Bounding an observable with 2-RDM conditions: two Si–H σ bonds and one Si–O σ bond of silanol with its Si–O–H3 angle at 85°

Silanol (H₄OSi, SMILES O[SiH3]), with its Si–O–H3 angle set to 85°. Bond lengths in Å: O–Si 1.63; Si–H5 1.45; Si–H6 1.46. We keep 6 electrons in 6 localized RHF/6-31G* orbitals, and freeze the other 20. Filled in the mean field: 1 = σ(O–Si), 2 = σ(Si–H6), 3 = σ(Si–H5). Empty: 4 = σ*(O–Si), 5 = σ*(Si–H6), 6 = σ*(Si–H5).

H = Σ h_pq E_pq + ½ Σ (pq|rs)(E_pq E_rs − δ_qr E_ps), where E_pq = a_p†a_q + b_p†b_q, and a and b annihilate up and down electrons. Our bounds are for this finite model, defined by these rounded integrals, with h_pq = h_qp, (pq|rs) = (qp|rs) = (rs|pq) and all others zero. Repulsion integrals under 8 were replaced by their mean field. All energies are in millihartree.
h11 = −2735, h22 = −2224, h33 = −2271, h44 = −1722, h55 = −1611, h66 = −1619, h12 = −44, h13 = −98, h14 = −20, h15 = −12, h16 = −2, h23 = −64, h24 = 40, h25 = −90, h26 = −59, h34 = 50, h35 = −57, h36 = −83, h45 = 51, h46 = 28, h56 = −80
(11|11) = 808, (11|22) = 261, (11|33) = 289, (11|44) = 468, (11|55) = 309, (11|66) = 322, (22|22) = 597, (22|33) = 267, (22|44) = 312, (22|55) = 495, (22|66) = 294, (33|33) = 598, (33|44) = 315, (33|55) = 294, (33|66) = 503, (44|44) = 390, (44|55) = 327, (44|66) = 328, (55|55) = 462, (55|66) = 313, (66|66) = 471
(14|14) = 85, (15|15) = 8, (16|16) = 17, (24|24) = 20, (25|25) = 113, (26|26) = 16, (34|34) = 20, (35|35) = 16, (36|36) = 115, (45|45) = 25, (46|46) = 27, (56|56) = 22
(11|13) = 15, (11|14) = 133, (11|15) = −24, (11|16) = −47, (11|24) = −30, (11|25) = 43, (11|34) = −37, (11|36) = 40, (11|45) = −42, (11|46) = −72, (22|14) = −26, (22|15) = 18, (22|25) = −80, (22|34) = 12, (22|35) = 33, (22|36) = 43, (22|45) = −10, (22|46) = 18, (22|56) = 23, (33|14) = −30, (33|16) = 30, (33|24) = 10, (33|25) = 41, (33|26) = 34, (33|36) = −81, (33|45) = 16, (33|56) = 22, (44|14) = 26, (44|16) = −12, (44|25) = 41, (44|36) = 40, (44|45) = −12, (44|46) = −16, (55|14) = −19, (55|15) = 12, (55|25) = −58, (55|35) = 21, (55|36) = 42, (55|45) = −9, (55|56) = 13, (66|14) = −21, (66|16) = 21, (66|25) = 41, (66|26) = 23, (66|34) = −8, (66|36) = −63, (66|56) = 13
(13|36) = 11, (14|15) = −13, (14|16) = −32, (14|45) = −9, (14|46) = −16, (23|25) = 9, (23|36) = 10, (24|45) = 18, (25|26) = 10, (25|36) = 8, (26|56) = 13, (34|46) = 18, (35|36) = 10, (35|56) = 14

We want two-sided bounds on A = E65, the one-electron density matrix element between σ*(Si–H6) and σ*(Si–H5), in the lowest singlet. Which conditions matter for it? The variational 2-RDM (two-electron reduced density matrix) lower bound, or bootstrap, is a semidefinite program. Its unknowns are the one- and two-body moments (expectation values), and it minimizes ⟨H⟩ under conditions that the true state meets. The moments that it finds, the minimizer, need not be those of any state. They can be taken real, and averaged over spin rotations. We start with the sum rules ⟨N⟩ = 6, ⟨E_pq N⟩ = 6⟨E_pq⟩ and ⟨S²⟩ = 0, and with ⟨O†O⟩ ≥ 0 for every O that removes two electrons (the P condition), adds two (Q) or moves one (G). To bound A, we minimize ⟨A⟩ or ⟨−A⟩ instead, with the ceiling ⟨H⟩ ≤ −9215.04, which is just above the energy of multireference CISD (up to two electrons moved from 222000 or 220002). We build several such CI states with the help of the exact eigenvector, and pick one with a small error. At each step we try further conditions, going on to larger ones, up to a limit, if none gains much. We shortlist them by their results, and from that list keep the cheapest that narrows the range at least nine tenths as much as the best. Tables also give the gain in the energy bound.

For orbital 1, say, α1 = a1†a1, β1 = b1†b1, α1′ = 1 − α1, n1 = E11, m1 = 2 − n1, S1 is its spin, and z1, s1 and d1 project on zero, single and double occupation. A configuration lists the number of electrons in each orbital. We compare with a trial state, here the lowest singlet eigenvector, at −9215.144. Its main configurations, with their weights rounded down, are 222000 98.1%, 220002 0.72%, 202020 0.69%, 022200 0.23%, 022101 0.05%. Numbers are computed in floating point unless they are called proved. Proved bounds are rounded outwards. Unproved energies and gains can be off by 1 in their last digit, as we round them so that they add up. Working uses the printed numbers, an expectation value given without working uses the unrounded moments, and a 0 may be a small number rounded.

The trial state has ⟨A⟩ = 0.00341. Adding λA to H, made Hermitian, would change its energy by λ⟨A⟩ − ½χλ² to second order, with χ = 0.0128 per hartree. So actual states with a small extra energy g can shift ⟨A⟩ by about √(2χg). P, Q and G bound the energy by −9216.798, which is g = 1.758 below the ceiling, and that suggests a range of ±0.00671. Diagonalizing H + λA for all λ shows that actual singlet states within that g shift it by −0.00666 and +0.00748 at most.

Step 1. The range is −0.00446 to 0.01062, a width of 0.01508. We always look at the end that is further from the trial state's value. Here that is the lower end, the minimizer of ⟨A⟩. We show a few of the moments, rounded, in units of 10⁻⁴. We mostly pick ones that differ a lot from the trial state's, or that A or a test below depends on.
moment | meaning | trial state | minimizer
m1m2 | holes in σ(O–Si) times holes in σ(Si–H6) | 1 | 116
m1n5 | holes in σ(O–Si) times electrons in σ*(Si–H6) | 4 | 117
m2n4 | holes in σ(Si–H6) times electrons in σ*(O–Si) | 6 | 130
n4n5 | electrons in σ*(O–Si) times electrons in σ*(Si–H6) | 2 | 118
E65 | an electron from σ*(Si–H6) to σ*(Si–H5) | 34 | −45
E52² | a pair from σ(Si–H6) to σ*(Si–H6) | −1673 | −1792
E63² | a pair from σ(Si–H5) to σ*(Si–H5) | −1700 | −1825
Against the trial state, the minimizer changes the terms of H that move no electrons by +5.21. Among the others, it saves most on moving a pair from σ(Si–H5) to σ*(Si–H5) (−1.45), then a pair from σ(Si–H6) to σ*(Si–H6) (−1.34), then a pair from σ(O–Si) to σ*(O–Si) (−0.67).
With K = n4 + n5 + n6 electrons excited, ⟨K(K − 1)⟩/⟨K⟩ would be 1 for double excitations alone. It is 1.02 in the trial state and 2.26 in the minimizer, whose excitations come in larger bunches.

To find the numbered tests, we scan thousands of simple inequalities at the minimizer, and pick a few that it breaks, favouring short ones with a large estimated gain. For contrast, we sometimes add one that it meets.

Erdahl's T1 condition is ⟨O†O + OO†⟩ ≥ 0 for any sum O of products of three annihilators. The three-body terms cancel.
(1) This tests the amplitude for moving a pair from σ(Si–H6) to σ*(Si–H6) with the T1 operators u = a2b2a4, v = a1b1a4 and w = a4a5b5, writing (u,v) for ⟨u†v + vu†⟩.
(u,u) = ⟨α2β2α4 + α2′β2′α4′⟩ = ⟨½ n4 + z2 − ½ m2n4⟩ = ½(86) + 88 − ½(130) = 66
(v,v) = ⟨α1β1α4 + α1′β1′α4′⟩ = ⟨½ n4 + z1 − ½ m1n4⟩ = ½(86) + 39 − ½(149) = 7.5
(w,w) = ⟨α4α5β5 + α4′α5′β5′⟩ = ⟨1 − ½ n4 − n5 + d5 + ½ n4n5⟩ = 10000 − ½(86) − 179 + 86 + ½(118) = 9923
(u,v) = ⟨a2†b2†b1a1⟩ = ⟨½ E21²⟩ = ½(28) = 14
(u,w) = ⟨a5†b5†b2a2⟩ = ⟨½ E52²⟩ = ½(−1792) = −896
(v,w) = ⟨a5†b5†b1a1⟩ = ⟨½ E51²⟩ = ½(−100) = −50
For O = 12u − 5v + w, (O,O) = 144(66) + 25(7.5) + 9923 − 120(14) + 24(−896) − 10(−50) = −3069.5, which is impossible. The trial state gives 3958.

T2 is like T1, but for products of a creator followed by two annihilators. Braces limit O to some orbitals. Three sets in braces give the orbitals for each of O's three factors. Doublet or quartet limits O to that spin. The Brillouin conditions are ⟨[H, E_pq]⟩ = 0, which holds in any eigenstate.
A condition's cost is its number of Lagrange multipliers: one for an equation or inequality, and r(r + 1)/2 for each spin block with r rows, which makes 2034 for P, Q and G.
To search for good orbitals for a type of condition, we estimate the gains of many choices for the end that we look at, solve with up to three of the most promising, and list the best for that end. Other candidates may just take the orbitals of a numbered test. In all we solve with 14 conditions, and list 6.
condition | cost | energy gain | least ⟨A⟩ | greatest ⟨A⟩ | width
Brillouin conditions | 15 | 0.000 | −0.00444 | 0.01060 | 0.01504
T1 on {2,4,5} | 37 | 0.079 | −0.00432 | 0.01061 | 0.01493
T2 on {5,6} | 39 | 0.000 | −0.00443 | 0.01051 | 0.01494
T1 on {4}{1,2,5}{1,2,5} | 51 | 0.091 | −0.00424 | 0.01052 | 0.01476
T2 on {5,6}†{2,3}{4,5,6} | 378 | 0.263 | −0.00382 | 0.01016 | 0.01398
quartet T2 on {3,5,6}†{2,4,5,6}{3,4,5,6} | 465 | 0.634 | −0.00300 | 0.00917 | 0.01217
The Brillouin conditions close 0% of the energy gap, and under 1% of the range. We keep quartet T2 on {3,5,6}†{2,4,5,6}{3,4,5,6}.

Step 2. We look at the lower end, the minimizer of ⟨A⟩.
moment | meaning | trial state | minimizer
m1m2 | holes in σ(O–Si) times holes in σ(Si–H6) | 1 | 117
m2n4 | holes in σ(Si–H6) times electrons in σ*(O–Si) | 6 | 130
n4n6 | electrons in σ*(O–Si) times electrons in σ*(Si–H5) | 7 | 70
E65 | an electron from σ*(Si–H6) to σ*(Si–H5) | 34 | −30
E52² | a pair from σ(Si–H6) to σ*(Si–H6) | −1673 | −1743
⟨K(K − 1)⟩/⟨K⟩ is 2.35, against 1.02 in the trial state.

(2) This tests the amplitude for moving an electron from σ*(O–Si) to σ*(Si–H5) with the T2 operators u = b6†a1a4, v = b6†a1a6 and w = b4†a1a6.
(u,u) = ⟨α1α4β6′ + α1′α4′β6⟩ = ⟨½ n4 − ¼ m1n4 + ¼ m1n6 − ¼ n4n6 + ⅓ S1·S4 + ⅓ S1·S6 + ⅓ S4·S6⟩ = 3
(v,v) = ⟨α1α6β6′ + α1′α6′β6⟩ = ⟨½ n6 − d6 + ⅔ S1·S6⟩ = 2
(w,w) = ⟨α1β4′α6 + α1′β4α6′⟩ = ⟨½ n6 + ¼ m1n4 − ¼ m1n6 − ¼ n4n6 + ⅓ S1·S4 + ⅓ S1·S6 + ⅓ S4·S6⟩ = 84
(u,v) = ⟨a6†a4 − a6†a4α1′ − a6†a4β6⟩ = ⟨½ E64 − ½ E64n6 − ⅙ E64m1 − ⅙ E61E14⟩ = 6
(u,w) = ⟨−a6†b6†b4a4⟩ = ⟨−½ E64²⟩ = −21
(v,w) = ⟨b6†b4α1′ − b6†b4α6⟩ = ⟨−½ E64n6 + ⅓ E64m1 − ⅙ E61E14⟩ = −9
For O = 7u − 5v + w, (O,O) = 49(3) + 25(2) + 84 − 70(6) + 14(−21) − 10(−9) = −343, which is impossible. The trial state gives 177.

(3) This tests the amplitude for moving two electrons from σ(O–Si) to σ*(O–Si) and σ*(Si–H5) with the T2 operators u = E64a1, v = E46a1 and w = E14a4.
(u,u) = ⟨n4 − ½ m1n4 + ½ m1n6 − ½ n4n6 − 2 S4·S6⟩ = 80 − ½(139) + ½(68) − ½(70) − 2(−2) = 13.5
(v,v) = ⟨n6 + ½ m1n4 − ½ m1n6 − ½ n4n6 − 2 S4·S6⟩ = 169 + ½(139) − ½(68) − ½(70) − 2(−2) = 173.5
(w,w) = ⟨1 − ½ m1 − n4 + d4 + ½ m1n4⟩ = 10000 − ½(79) − 80 + 35 + ½(139) = 9985
(u,v) = ⟨E64²⟩ = 42
(u,w) = ⟨−E41E61⟩ = −388
(v,w) = 0
For O = 20u − 4v + w, (O,O) = 400(13.5) + 16(173.5) + 9985 − 160(42) + 40(−388) − 8(0) = −4079, which is impossible. The trial state gives 3480.

We can ask that a few orbitals have a positive reduced density matrix, with only the electron numbers and spins that the other orbitals can complete. Its higher moments are new unknowns, shared with any other condition on those orbitals. The stability condition is ⟨[O†, [H, O]]⟩ ≥ 0 for every combination O of the E_pq, which keeps N and S and so can't lower the energy.
We solve with 14 conditions, and list 10.
condition | cost | energy gain | least ⟨A⟩ | greatest ⟨A⟩ | width
(2) alone | 1 | 0.052 | −0.00282 | 0.00910 | 0.01192
Brillouin conditions | 15 | 0.004 | −0.00299 | 0.00913 | 0.01212
density matrix of {1,4,6} | 105 | 0.182 | −0.00243 | 0.00877 | 0.01120
T1 on {1,3}{1,4,6}{3,4,6} | 181 | 0.206 | −0.00236 | 0.00878 | 0.01114
quartet T1 | 210 | 0.227 | −0.00229 | 0.00849 | 0.01078
T2 on {1,4,6}†{1,4}{4,6} | 276 | 0.128 | −0.00260 | 0.00892 | 0.01152
quartet T2 on {1,3,4,6} | 300 | 0.254 | −0.00209 | 0.00870 | 0.01079
T2 on {1,4,6} | 423 | 0.135 | −0.00258 | 0.00890 | 0.01148
stability condition | 666 | 0.000 | −0.00300 | 0.00917 | 0.01217
T2 on {1,2,4,5}†{2,4,5}{2,4,5} | 744 | 0.110 | −0.00265 | 0.00908 | 0.01173
We keep quartet T1.

Step 3. We look at the lower end, the minimizer of ⟨A⟩.
moment | meaning | trial state | minimizer
m1m2 | holes in σ(O–Si) times holes in σ(Si–H6) | 1 | 116
m1n4 | holes in σ(O–Si) times electrons in σ*(O–Si) | 110 | 139
n4n5 | electrons in σ*(O–Si) times electrons in σ*(Si–H6) | 2 | 119
E65 | an electron from σ*(Si–H6) to σ*(Si–H5) | 34 | −23
E52² | a pair from σ(Si–H6) to σ*(Si–H6) | −1673 | −1726
⟨K(K − 1)⟩/⟨K⟩ is 2.36, against 1.02 in the trial state.

(4) This tests the amplitude for moving a pair from σ*(O–Si) to σ*(Si–H5) with the T1 operators u = a1a4b4, v = a1a5b5 and w = a1a6b6.
(u,u) = ⟨α1α4β4 + α1′α4′β4′⟩ = ⟨½ m1 + d4 − ½ m1n4⟩ = ½(76) + 35 − ½(139) = 3.5
(v,v) = ⟨α1α5β5 + α1′α5′β5′⟩ = ⟨½ m1 + d5 − ½ m1n5⟩ = ½(76) + 78 − ½(117) = 57.5
(w,w) = ⟨α1α6β6 + α1′α6′β6′⟩ = ⟨½ m1 + d6 − ½ m1n6⟩ = ½(76) + 79 − ½(69) = 82.5
(u,v) = ⟨a5†b5†b4a4⟩ = ⟨½ E54²⟩ = ½(35) = 17.5
(u,w) = ⟨a6†b6†b4a4⟩ = ⟨½ E64²⟩ = ½(39) = 19.5
(v,w) = ⟨a6†b6†b5a5⟩ = ⟨½ E65²⟩ = ½(28) = 14
For O = 5u − v − w, (O,O) = 25(3.5) + 57.5 + 82.5 − 10(17.5) − 10(19.5) + 2(14) = −114.5, which is impossible. The trial state gives 56.

(5) An orbital that is empty or doubly occupied acts as a spin ½ (Anderson's pseudospin), which adding a pair flips. W = ¼[(n4 − 1)(n5 − 1) + (E45² + E54²)] is a product of the pseudospins of σ*(O–Si) and σ*(Si–H6). It is ¼ or −¾ if neither is singly occupied, and otherwise 0. So W ≤ ¼(1 − s4).
⟨¼(1 − s4) − W⟩ = ⟨¼ n5 + ½ d4 − ¼ n4n5 − ½ E54²⟩ = ¼(160) + ½(35) − ¼(119) − ½(35) = 10.25, so it holds. The trial state gives 38.

A triangle inequality says that the probabilities of an occupation pattern on three spin orbitals and of its opposite have a nonnegative sum.
We solve with 16 conditions, and list 9.
condition | cost | energy gain | least ⟨A⟩ | greatest ⟨A⟩ | width
Brillouin conditions | 15 | 0.002 | −0.00228 | 0.00846 | 0.01074
(5) for every choice of orbitals | 30 | 0.000 | −0.00229 | 0.00849 | 0.01078
T2 on {4,6} | 39 | 0.000 | −0.00228 | 0.00849 | 0.01077
quartet T2 on {1,2,4,5} | 300 | 0.148 | −0.00156 | 0.00829 | 0.00985
all triangle inequalities | 440 | 0.000 | −0.00229 | 0.00849 | 0.01078
stability condition | 666 | 0.000 | −0.00229 | 0.00849 | 0.01078
T1 on {4,5,6}{1,2,4,5}{1,2,5,6} | 796 | 0.241 | −0.00120 | 0.00794 | 0.00914
density matrix of {1,4,5,6} | 860 | 0.417 | −0.00042 | 0.00710 | 0.00752
density matrix of {2,3,4,5} | 860 | 0.311 | −0.00038 | 0.00775 | 0.00813
We keep the density matrix of {1,4,5,6}.

Step 4. We look at the lower end, the minimizer of ⟨A⟩.
moment | meaning | trial state | minimizer
m2m3 | holes in σ(Si–H6) times holes in σ(Si–H5) | 4 | 82
m2n5 | holes in σ(Si–H6) times electrons in σ*(Si–H6) | 288 | 295
m2n6 | holes in σ(Si–H6) times electrons in σ*(Si–H5) | 9 | 79
E65 | an electron from σ*(Si–H6) to σ*(Si–H5) | 34 | −4
E52² | a pair from σ(Si–H6) to σ*(Si–H6) | −1673 | −1691
⟨K(K − 1)⟩/⟨K⟩ is 1.46, against 1.02 in the trial state.

(6) This tests the amplitude for moving a pair from σ(Si–H6) to σ(Si–H5) with the T2 operators u = b3†a2a5, v = b5†a2a5 and w = b2†a3a5.
(u,u) = ⟨α2β3′α5 + α2′β3α5′⟩ = ⟨½ m2 − ¼ m2m3 − ¼ m2n5 + ¼ m3n5 + ⅓ S2·S3 + ⅓ S2·S5 + ⅓ S3·S5⟩ = ½(153) − ¼(82) − ¼(295) + ¼(79) + ⅓(−1) + ⅓(−1) + ⅓(0) ≈ 1.3
(v,v) = ⟨α2α5β5′ + α2′α5′β5⟩ = ⟨½ n5 − d5 + ⅔ S2·S5⟩ = ½(151) − 74 + ⅔(−1) ≈ 0.8
(w,w) = ⟨β2′α3α5 + β2α3′α5′⟩ = ⟨½ m3 − ¼ m2m3 + ¼ m2n5 − ¼ m3n5 + ⅓ S2·S3 + ⅓ S2·S5 + ⅓ S3·S5⟩ = ½(159) − ¼(82) + ¼(295) − ¼(79) + ⅓(−1) + ⅓(−1) + ⅓(0) ≈ 112
(u,v) = ⟨b5†b3α2′ − b5†b3α5⟩ = ⟨−½ E53n5 + ⅓ E53m2 − ⅙ E52E23⟩ = −½(3) + ⅓(5) − ⅙(1) = 0
(u,w) = ⟨−a3†b3†b2a2⟩ = ⟨−½ E32²⟩ = −½(32) = −16
(v,w) = ⟨−a3†b5†b2a2⟩ = ⟨−½ E32E52⟩ = −½(−6) = 3
For O = 7u − 3v + w, (O,O) = 49(1.3) + 9(0.8) + 112 − 42(0) + 14(−16) − 6(3) ≈ −59, which is impossible. The trial state gives 140.

(7) This tests the amplitude for moving a pair from σ(Si–H6) to σ(Si–H5) with the T2 operators u = E35a2, v = E23a5 and w = E25a3.
(u,u) = ⟨m2 − ½ m2m3 − ½ m2n5 + ½ m3n5 − 2 S3·S5⟩ = 3.9
(v,v) = ⟨m3 − ½ m2m3 + ½ m2n5 − ½ m3n5 − 2 S2·S3⟩ = 228.8
(w,w) = ⟨m3 − ½ m2m3 + ½ m2n5 − ½ m3n5 − 2 S2·S5⟩ = 227.8
(u,v) = ⟨−½ E32²⟩ = −16.2
(u,w) = ⟨−½ E32²⟩ = −16.2
(v,w) = ⟨−½ m3 + ¼ m2m3 − ¼ m2n5 + ¼ m3n5 + S2·S3 + S2·S5 − S3·S5⟩ = −115.6
For O = 7u + v + w, (O,O) = 49(3.9) + 228.8 + 227.8 + 14(−16.2) + 14(−16.2) + 2(−115.6) ≈ −37, which is impossible. The trial state gives 320.

We solve with 19 conditions, and list 10. From a long list like this one we also drop some at random, but never the best of all for that end.
condition | cost | energy gain | least ⟨A⟩ | greatest ⟨A⟩ | width
(7) alone | 1 | 0.000 | −0.00042 | 0.00710 | 0.00752
Brillouin conditions | 15 | 0.002 | −0.00041 | 0.00708 | 0.00749
T2 on {2,3}†{5}{2,3} | 46 | 0.000 | −0.00038 | 0.00710 | 0.00748
T2 on {2,3,5}†{5}{2,3} | 99 | 0.000 | −0.00033 | 0.00710 | 0.00743
(6) for every choice of orbitals | 120 | 0.000 | −0.00032 | 0.00710 | 0.00742
doublet T1 on {2,3,4,5,6} | 820 | 0.131 | 0.00023 | 0.00656 | 0.00633
T1 on {2,3,4,5,6} | 875 | 0.131 | 0.00023 | 0.00656 | 0.00633
density matrices of {2,3,4,6} and {2,3,5,6} | 1720 | 0.224 | 0.00092 | 0.00613 | 0.00521
quartet T2 on {2,3,4,5}†{1,3,4,5,6}{2,3,4,5,6} | 1830 | 0.115 | 0.00011 | 0.00661 | 0.00650
all of T1 | 2695 | 0.222 | 0.00070 | 0.00607 | 0.00537
We keep the density matrices of {2,3,4,6} and {2,3,5,6}.

T2′ extends T2 by letting each of its two squares add its own single annihilators, on any of the same orbitals, to O.
For comparison, we add whole conditions to P, Q and G in place of ours.
condition | cost | energy gap | width | width with the Brillouin conditions too
all of T1 | 2695 | 0.206 | 0.00593 | 0.00592
all of T2′ | 30201 | 0.005 | 0.00335 | 0.00334

For the conditions that we kept, the Lagrange multipliers write A and −A as constants plus terms with nonnegative expectation values (sum-of-squares certificates, too long to print). Rounding them and the trial state, checking in exact arithmetic and rounding the result outwards proves 0.00091 ≤ ⟨A⟩ ≤ 0.00613.